Casimir bounds for Fe₁₆ as a 16-site fragment of the triangular lattice

All 16 sites are Fe³⁺ (s = 5/2). H = Σ J Sᵢ·Sⱼ over 23 bonds (model values, cm⁻¹):
J = 10 on 1–3, 1–4, 2–3, 2–6, 3–4, 3–6, 4–5, 4–7, 5–7, 6–8, 7–9, 8–9, 8–10, 9–11, 10–12, 10–13, 11–14, 11–15, 12–13, 13–14, 13–16, 14–15, 14–16
Bound E₀, the lowest of its 2.8×10¹² energies, by splitting H into solvable pieces.

Bounds are rounded outwards (lower ones down, upper ones up). Gaps, the slack and its shares come from the printed numbers.

If H is a sum of pieces, E₀ is at least the sum of their lowest eigenvalues. S(A) sums the spins on the sites A, so S(A)² = Σ s(s+1) + 2Σ Sᵢ·Sⱼ. Two such spins of sizes a and b, coupled to c (written a ⊗ b → c), have S(A)·S(B) = [c(c+1) − a(a+1) − b(b+1)]/2. Images are under the 4 symmetries generated by (2 5)(3 4)(6 7)(8 9)(10 11)(12 15)(13 14) and (1 16)(2 12)(3 13)(4 14)(5 15)(6 10)(7 11).

Minimizing each bond, E₀ ≥ −23×10×(5/2)×(5/2 + 1) = −2012.5. That would need S₃·S(1,2,4,6) = −4×8.75 = −35, below its minimum −27.5.

A star is a site with some of its neighbours. A linear program shares the couplings among stars:
  5 S₃·S(1,2,4,6) ≥ −5×(5/2)×(10 + 1) = −137.5; likewise S₄·S(1,3,5,7), S₁₃·S(10,12,14,16) and S₁₄·S(11,13,15,16)
  5 S₆·S(2,3,8) ≥ −5×(5/2)×(15/2 + 1) = −106.25; likewise S₇·S(4,5,9), S₁₀·S(8,12,13) and S₁₁·S(9,14,15)
  5 S₈·S(6,9,10) ≥ −5×(5/2)×(15/2 + 1) = −106.25; likewise S₉·S(7,8,11)
  5 S₁·S(3,4) ≥ −5×(5/2)×(5 + 1) = −75; likewise S₁₆·S(13,14)
  5 S₂·S(3,6) ≥ −5×(5/2)×(5 + 1) = −75; likewise S₅·S(4,7), S₁₂·S(10,13) and S₁₅·S(11,14)
Pairs in several pieces get their full J: 2×5 = 10 on 1–3, 2–3, 2–6, 3–4, 3–6, 6–8, 8–9 (and pairs equivalent by symmetry). So E₀ ≥ −4×137.5 − 4×106.25 − 2×106.25 − 2×75 − 4×75 = −1637.5. No weights do better: ⟨Sᵢ·Sⱼ⟩ = −7.5 on 1–3, 1–4, 13–16, 14–16; −6.875 on 2–3, 3–6, 4–5, 4–7, 10–13, 11–14, 12–13, 14–15; −8.125 on 2–6, 5–7, 10–12, 11–15; −6.25 on 3–4, 6–8, 7–9, 8–10, 9–11, 13–14; −8.75 on 8–9 obeys all such inequalities at this energy. But it makes S(2,3,6)² = 26.25 + 2×(−2×6.875 − 8.125) = −17.5, below its minimum 0.75.

Adding triangles:
  5 S₈·S(6,9,10) ≥ −5×(5/2)×(15/2 + 1) = −106.25; likewise S₉·S(7,8,11)
  5 S(1,3,4)² ≥ 5×(1/2)×(3/2) = 3.75; likewise S(13,14,16)²
  5 S(2,3,6)² ≥ 5×(1/2)×(3/2) = 3.75; likewise S(4,5,7)², S(10,12,13)² and S(11,14,15)²
  5 S₈·S(6,10) ≥ −5×(5/2)×(5 + 1) = −75; likewise S₉·S(7,11)
Pairs in several pieces get their full J: 2×5 = 10 on 6–8, 8–9 (and pairs equivalent by symmetry). Subtract the squares' s(s+1) terms, 90×8.75 = 787.5. So E₀ ≥ −2×106.25 + 2×3.75 + 4×3.75 − 2×75 − 787.5 = −1127.5.

Any state's mean energy bounds E₀ from above. A collinear state with 3, 7, 8, 11, 13 down frustrates 1–4, 2–6, 4–5, 10–12, 14–15, 14–16 and gives −17×62.5 + 6×62.5 = −687.5. In a coupled state Sᵢ acts as gᵢS(A) (projection theorem), with g = 1 at first. Joining A to B adds the energy K times the product S(A)·S(B), where K = Σ J gᵢgⱼ over the bonds between them:
  Align S(1,5) to 5: g = 1/2.
  Align S(6,9,10) to 15/2: g = 1/3.
  Align S(7,8) to 5: g = 1/2.
  Align S(12,16) to 5: g = 1/2.
  S₁₄ with S₁₅, 5/2 ⊗ 5/2 → 3: product (12 − 8.75 − 8.75)/2 = −2.75, K = 10, energy −27.5; g scales by 1/2 and 1/2.
  S(12,16) with S₁₃, 5 ⊗ 5/2 → 7/2: product (15.75 − 30 − 8.75)/2 = −11.5, K = 2×10×(1/2) = 10, energy −115; g scales by (30 − 11.5)/15.75 = 74/63 and −11/63.
  S₁₁ with S(12,13,16), 5/2 ⊗ 7/2 → 6: product (42 − 8.75 − 15.75)/2 = 8.75, K = 0, energy 0; g scales by (8.75 + 8.75)/42 = 5/12 and 7/12.
  S₂ with S₃, 5/2 ⊗ 5/2 → 3: product (12 − 8.75 − 8.75)/2 = −2.75, K = 10, energy −27.5; g scales by 1/2 and 1/2.
  S(2,3) with S(7,8), 3 ⊗ 5 → 8: product (72 − 12 − 30)/2 = 15, K = 0, energy 0; g scales by (12 + 15)/72 = 3/8 and 5/8.
  S(11,12,13,16) with S(14,15), 6 ⊗ 3 → 3: product (12 − 42 − 12)/2 = −21, K = 2×10×(5/12)×(1/2) + 10×(−11/108)×(1/2) + 10×(37/108)×(1/2) = 145/27, energy −1015/9; g scales by (42 − 21)/12 = 7/4 and −3/4.
  S(2,3,7,8) with S(11…16), 8 ⊗ 3 → 11: product (132 − 72 − 12)/2 = 24, K = 0, energy 0; g scales by (72 + 24)/132 = 8/11 and 3/11.
  S(2,3,7,8,11…16) with S(6,9,10), 11 ⊗ 15/2 → 7/2: product (15.75 − 132 − 63.75)/2 = −90, K = 2×10×(3/22)×(1/3) + 4×10×(5/22)×(1/3) + 10×(35/176)×(1/3) + 10×(259/1584)×(1/3) + 10×(−7/144)×(1/3) = 11845/2376, energy −59225/132; g scales by (132 − 90)/15.75 = 8/3 and −5/3.
  S(1,5) with S(2,3,6…16), 5 ⊗ 7/2 → 9/2: product (24.75 − 30 − 15.75)/2 = −10.5, K = 10×(4/11)×(1/2) + 10×(1/2)×(20/33) = 160/33, energy −560/11; g scales by (30 − 10.5)/24.75 = 26/33 and 7/33.
  S(1,2,3,5…16) with S₄, 9/2 ⊗ 5/2 → 2: product (6 − 24.75 − 8.75)/2 = −13.75, K = 2×10×(13/33) + 10×(28/363) + 10×(140/1089) = 10820/1089, energy −13525/99.
So E₀ ≤ −2×27.5 − 115 − 1015/9 − 59225/132 − 560/11 − 13525/99 = −40435/44, with S = 2.

method | certified E₀ | relative gap to −1019.4
23 bonds | ≥ −2012.5 | 97.4%
+ 74 stars | ≥ −1637.5 | 61%
+ 6 triangles | ≥ −1127.5 | 11%
+ mixtures of S(A)², S(B)², S(A)·S(B) on pairs, ≤ 6 connected sites, stars or bicliques (1 s) | ≥ −1127.5 | 11%
SDP, ⟨O†O⟩ ≥ 0 for O linear in the spins (36 moments, <0.1 s) | ≥ −1225.1 | 20%
SDP, O quadratic (1920 moments, 4 s) | ≥ −1049.7 | 3.0%
collinear | ≤ −687.5 | 33%
coupled | ≤ −918.9 | 9.9%
matrix-product state (80 multiplets kept, S = 0, 10 s) | ≤ −1019.4 | 0

Uncertified ⟨Sᵢ·Sⱼ⟩, averaged over images, in the matrix-product state (coupled state in brackets): −4.34 (−4.17) on 1–3, −4.02 (−4.17) on 2–3, −4.42 (−4.14) on 2–6, −2.50 (0.004) on 3–4, −2.99 (−2.19) on 3–6, −6.81 (−6.61) on 6–8, −6.61 (−6.82) on 8–9. The last split's slack, −1019.4 + 1127.5 = 108.1, divides among its pieces by how far their means in that state (from unrounded correlations) exceed their minima:
piece | mean | minimum | share with images
5 S(2,3,6)² | 16.9 | 3.75 | 49%
5 S(1,3,4)² | 19.5 | 3.75 | 29%
5 S₈·S(6,10) | −68.1 | −75 | 13%
5 S₈·S(6,9,10) | −101.1 | −106.25 | 10%
Rounding makes the shares total 101%.